A ladder of bounds on the lowest ¹A₁, ³A₁ and ³E levels of two electrons on charges 1/2, 3/2, 1/2, 1/2 and 1/2 (centred tetrahedron, R = 2.5 bohr)

Two electrons move in the continuum around fixed point charges: X(2), X(3), X(4) and X(5) form a regular tetrahedron, at a distance R from X(1) at its centre, where R = 2.5. In atomic units Ĥ = h₁ + h₂ + 1/r₁₂, with h = −∇²/2 − (1/2)/r_X(1) − (3/2)/r_X(2) − (1/2)/r_X(3) − (1/2)/r_X(4) − (1/2)/r_X(5). Energies omit the Coulomb energy among the centres, 3·(1/4)/2.5 + (3/4)/2.5 + 3·(1/4)/4.082 + 3·(3/4)/4.082 ≈ 1.335. The point group is C3v, with X(1) at (0, 0, 0.71), X(2) at (0, 0, −1.79) and X(3) at (2.36, 0, 1.55) and the others placed by symmetry. In each of the sectors ¹A₁ (totally symmetric), ³A₁ and ³E (transforming like x), the levels are E₀ ≤ E₁ ≤ …, with each multiplet counted once. Enclose E₀.

Bounds are rounded outwards (lower ones and ρ down, upper ones up). Percentage gaps come from the printed numbers.

The simplest bound unites the centres. With the hydrogen-like g_A = −∇²/2 − 3.5/r_A, h = (1/7)g_X(1) + (3/7)g_X(2) + (1/7)g_X(3) + (1/7)g_X(4) + (1/7)g_X(5), so dropping the repulsion and filling each g's shells gives at least −12.25 for singlets (1s²) and −7.65625 for triplets (1s 2s). The states of h below −0.311 are counted by the eigenvalues above 1 of its Birman–Schwinger kernel. Expanding that in 1425 Sturmians, with a bound on the rest, shows that eigenvalue number 28 is at most 0.955, so there are only 27: 10×a₁ + 8×e + a₂. Gaussian orbitals |i⟩ approximate those, and 2×e + 3×a₁ more allow for correlation. Bounds on their residuals prove h ≥ Σ eᵢ|i⟩⟨i| − 0.311(1 − P), where P projects on all 34. These are the main ones used below, with their radius about the centre of charge, their mean inverse distance from each kind of centre (which shows where they sit) and their e:

orbital | √⟨r²⟩ | ⟨1/r_X(1)⟩ | ⟨1/r_X(2)⟩ | ⟨1/r_X(3)⟩ | e
1a₁ | 2.01 | 0.44 | 1.46 | 0.25 | −1.7059
2a₁ | 2.21 | 0.74 | 0.45 | 0.40 | −1.1369
1e | 2.95 | 0.41 | 0.35 | 0.36 | −0.8692
3a₁ | 3.74 | 0.41 | 0.36 | 0.29 | −0.7114
4a₁ | 3.7 | 0.33 | 0.40 | 0.27 | −0.6646
2e | 3.6 | 0.31 | 0.37 | 0.31 | −0.6516
5a₁ | 4.5 | 0.34 | 0.33 | 0.24 | −0.5624
3e | 4.2 | 0.28 | 0.25 | 0.27 | −0.5501
4e | 5.7 | 0.24 | 0.22 | 0.20 | −0.4618

¹A₁ has 13·14/2 (a₁⊗a₁) + 10·11/2 (e⊗e) + 1·2/2 (a₂⊗a₂) = 147 configurations. ³A₁ has 13·12/2 (a₁⊗a₁) + 10·9/2 (e⊗e) = 123 configurations. ³E has 13·10 (a₁⊗e) + 10·9/2 (e⊗e) + 10·1 (e⊗a₂) = 185 configurations. Without repulsion a configuration has its bare energy, the sum of its e. A state with an electron outside P is only known to lie above −1.7059 − 0.311 = −2.0169, a ceiling on every bound from these orbitals. Bazley's projection restores part of the repulsion: by Cauchy–Schwarz, 1/r₁₂ is at least the operator that is (Q r₁₂ Q)⁻¹ on a set Q of configurations and 0 elsewhere, so that replacement lowers every level.

Alone in Q, a configuration is lifted by 1/⟨r₁₂⟩, which is less than its true ⟨1/r₁₂⟩, while the others stay at their bare energies. The lowest few are:

sector | configuration | bare | ⟨r₁₂⟩ | bare + 1/⟨r₁₂⟩ | ⟨1/r₁₂⟩
¹A₁ | (1a₁)² | −1.7059 − 1.7059 = −3.4118 | 1.511 | −2.75 | 0.911
¹A₁ | 1a₁ 2a₁ | −1.7059 − 1.1369 = −2.8428 | 2.967 | −2.51 | 0.461
¹A₁ | 1a₁ 3a₁ | −1.7059 − 0.7114 = −2.4173 | 3.766 | −2.15 | 0.385
¹A₁ | 1a₁ 4a₁ | −1.7059 − 0.6646 = −2.3705 | 3.883 | −2.11 | 0.366
³A₁ | 1a₁ 2a₁ | −1.7059 − 1.1369 = −2.8428 | 3.247 | −2.53 | 0.352
³A₁ | 1a₁ 3a₁ | −1.7059 − 0.7114 = −2.4173 | 3.908 | −2.16 | 0.324
³A₁ | 1a₁ 4a₁ | −1.7059 − 0.6646 = −2.3705 | 3.934 | −2.12 | 0.302
³A₁ | 1a₁ 5a₁ | −1.7059 − 0.5624 = −2.2683 | 4.221 | −2.03 | 0.286
³E | 1a₁ 1e | −1.7059 − 0.8692 = −2.5751 | 3.491 | −2.29 | 0.334
³E | 1a₁ 2e | −1.7059 − 0.6516 = −2.3575 | 3.760 | −2.09 | 0.328
³E | 1a₁ 3e | −1.7059 − 0.5501 = −2.2560 | 4.497 | −2.03 | 0.254
³E | 1a₁ 4e | −1.7059 − 0.4618 = −2.1677 | 5.596 | −1.99 | 0.216

With Q made of all configurations of the lowest orbitals (41 s in all), each sector's first two levels are bounded as follows:

orbitals | size of Q in ¹A₁ | E₀ ≥ | E₁ ≥ | size of Q in ³A₁ | E₀ ≥ | E₁ ≥ | size of Q in ³E | E₀ ≥ | E₁ ≥
1 | 1 | −2.8428 | −2.7501 | 0 | −2.8428 | −2.4173 | 0 | −2.5751 | −2.3575
2 | 3 | −2.7560 | −2.4612 | 1 | −2.5348 | −2.4173 | 0 | −2.5751 | −2.3575
4 | 4 | −2.7545 | −2.4605 | 1 | −2.5348 | −2.4173 | 2 | −2.3575 | −2.2887
5 | 7 | −2.7504 | −2.4579 | 3 | −2.5282 | −2.3705 | 3 | −2.3575 | −2.2871
8 | 13 | −2.7434 | −2.4519 | 7 | −2.5262 | −2.2683 | 9 | −2.2887 | −2.2560
13 | 25 | −2.7406 | −2.4494 | 16 | −2.5247 | −2.1481 | 26 | −2.2854 | −2.0963
19 | 49 | −2.7384 | −2.4479 | 36 | −2.5237 | −2.1462 | 57 | −2.2849 | −2.0665
27 | 92 | −2.7365 | −2.4462 | 73 | −2.5229 | −2.1451 | 116 | −2.2845 | −2.0658
30 | 112 | −2.7324 | −2.4437 | 91 | −2.5210 | −2.1416 | 144 | −2.2825 | −2.0654
34 | 147 | −2.7111 | −2.4315 | 123 | −2.5183 | −2.1392 | 185 | −2.2810 | −2.0617

For a normalized ψ of K symmetrized correlated Gaussians, λ = ⟨Ĥ⟩ is an upper bound and r = (Ĥ − λ)ψ is the residual. If λ < ρ ≤ E₁, then (Ĥ − E₀)(Ĥ − ρ) ≥ 0, which gives Temple's E₀ ≥ λ − ‖r‖²/(ρ − λ). Even with half its kinetic energy, h is certified to stay above −3.3. So with T the electrons' kinetic energy and any s > 0, Ĥ + c ≥ (T + s)/2 for c = 6.6 + s/2. Dividing the product by Ĥ + c discounts the residual's short wavelengths, and gives the weighted bound E₀ ≥ λ − μ(ρ + c)/(ρ − λ) for a certified μ ≥ 2⟨r|(T + s)⁻¹|r⟩. Both norms are rounded up far enough to cover the rounding of λ.

¹A₁ has ρ = −2.432, s = 2 and c = 7.6:

K | λ | ‖r‖² | μ | Temple's bound | weighted bound | seconds
2 | −2.610 | 1.71 | 0.107 | −12.22 | −5.717 | 0.2
4 | −2.651 | 1.35 | 0.0542 | −8.82 | −3.931 | 0.5
8 | −2.671 | 0.825 | 0.0182 | −6.13 | −3.065 | 1.0
16 | −2.6808 | 0.543 | 0.00454 | −4.87 | −2.7752 | 2.7
32 | −2.6826 | 0.222 | 0.000823 | −3.569 | −2.6996 | 6.9
64 | −2.68295 | 0.102 | 8.87×10⁻⁵ | −3.090 | −2.68478 | 23
128 | −2.682986 | 0.0533 | 1.09×10⁻⁵ | −2.896 | −2.683211 | 87

In the last row ρ − λ = 0.250986, so the weighted bound subtracts 1.09×10⁻⁵·5.168/0.250986 ≤ 0.000225.

³A₁ has ρ = −2.14, s = 2 and c = 7.6:

K | λ | ‖r‖² | μ | Temple's bound | weighted bound | seconds
2 | −2.460 | 1.56 | 0.0849 | −7.34 | −3.909 | 0.2
4 | −2.494 | 1.10 | 0.0309 | −5.61 | −2.971 | 0.5
8 | −2.507 | 0.757 | 0.0128 | −4.57 | −2.698 | 1.1
16 | −2.5133 | 0.311 | 0.00309 | −3.347 | −2.5585 | 2.7
32 | −2.51461 | 0.212 | 0.000511 | −3.081 | −2.52206 | 7.9
64 | −2.514811 | 0.0766 | 6.02×10⁻⁵ | −2.720 | −2.515688 | 24
128 | −2.5148334 | 0.0333 | 6.14×10⁻⁶ | −2.6037 | −2.5149229 | 85

In the last row ρ − λ = 0.3748334, so the weighted bound subtracts 6.14×10⁻⁶·5.46/0.3748334 ≤ 0.0000895.

³E has ρ = −2.062, s = 2 and c = 7.6:

K | λ | ‖r‖² | μ | Temple's bound | weighted bound | seconds
2 | −2.221 | 1.46 | 0.0827 | −11.41 | −5.102 | 0.2
4 | −2.258 | 1.05 | 0.0284 | −7.62 | −3.061 | 0.4
8 | −2.2712 | 0.638 | 0.0111 | −5.33 | −2.5651 | 1.1
16 | −2.2763 | 0.343 | 0.00274 | −3.88 | −2.3472 | 2.7
32 | −2.2776 | 0.172 | 0.000495 | −3.076 | −2.2904 | 8.0
64 | −2.27783 | 0.0760 | 8.70×10⁻⁵ | −2.630 | −2.28007 | 25
128 | −2.277865 | 0.0368 | 1.49×10⁻⁵ | −2.449 | −2.278248 | 90

In the last row ρ − λ = 0.215865, so the weighted bound subtracts 1.49×10⁻⁵·5.538/0.215865 ≤ 0.000383.

Here are the lower bounds together. In brackets is each one's gap to the best upper bound, relative to the ionization energy (the ion's ground energy, from a separate trial function, less this level's upper bound: −1.706 + 2.682 = 0.976 for ¹A₁, −1.706 + 2.514 = 0.808 for ³A₁, −1.706 + 2.277 = 0.571 for ³E).

method | ¹A₁ | ³A₁ | ³E
united centres | −12.25 (980%) | −7.657 (636%) | −7.657 (942%)
bare | −3.4118 (75%) | −2.8428 (41%) | −2.5751 (52%)
Bazley, one configuration | −2.8428 (16%) | −2.5348 (2.5%) | −2.3575 (14%)
Bazley, 34 orbitals | −2.7111 (2.9%) | −2.5183 (0.43%) | −2.2810 (0.55%)
Temple | −2.896 (22%) | −2.6037 (11%) | −2.449 (30%)
weighted | −2.683211 (0.023%) | −2.5149229 (0.011%) | −2.278248 (0.067%)
E₀ ∈ | [−2.683211, −2.682986] | [−2.5149229, −2.5148334] | [−2.278248, −2.277865]

³A₁ − ¹A₁ is in [0.1680631, 0.1683776], and the first row whose bound on ³A₁ proves that order is "Bazley, one configuration". ³E − ¹A₁ is in [0.404738, 0.405346], and the first row whose bound on ³E proves that order is "bare". Adding at least 1.334 for the centres puts ¹A₁ above −1.350, at least 0.060 above separated centres with two 1s electrons on a charge 3/2 (at most −(3/2 − 5/16)² ≤ −1.410, by a screened 1s² trial function). Adding at least 1.334 for the centres puts ³A₁ above −1.181, at least 0.069 above separated centres with one 1s electron on a charge 3/2 and one 1s electron on a charge 1/2 (−9/8 − 1/8 = −1.25). The lowest triplet is ³A₁, as the same methods give ³E ≥ −2.278248 and at least −2.0169 in every other sector. The last trial functions have these means, which are not bounds (Σ runs over the electrons, and equivalent centres are averaged):

state | kinetic energy | r₁₂ | 1/r₁₂ | Σ1/r_X(1) | Σ1/r_X(2) | Σ1/r_X(3)
¹A₁ | 1.389 | 2.46 | 0.542 | 1.012 | 2.167 | 0.571
³A₁ | 1.475 | 3.68 | 0.305 | 1.086 | 1.837 | 0.664
³E | 1.410 | 4.20 | 0.267 | 0.804 | 1.733 | 0.636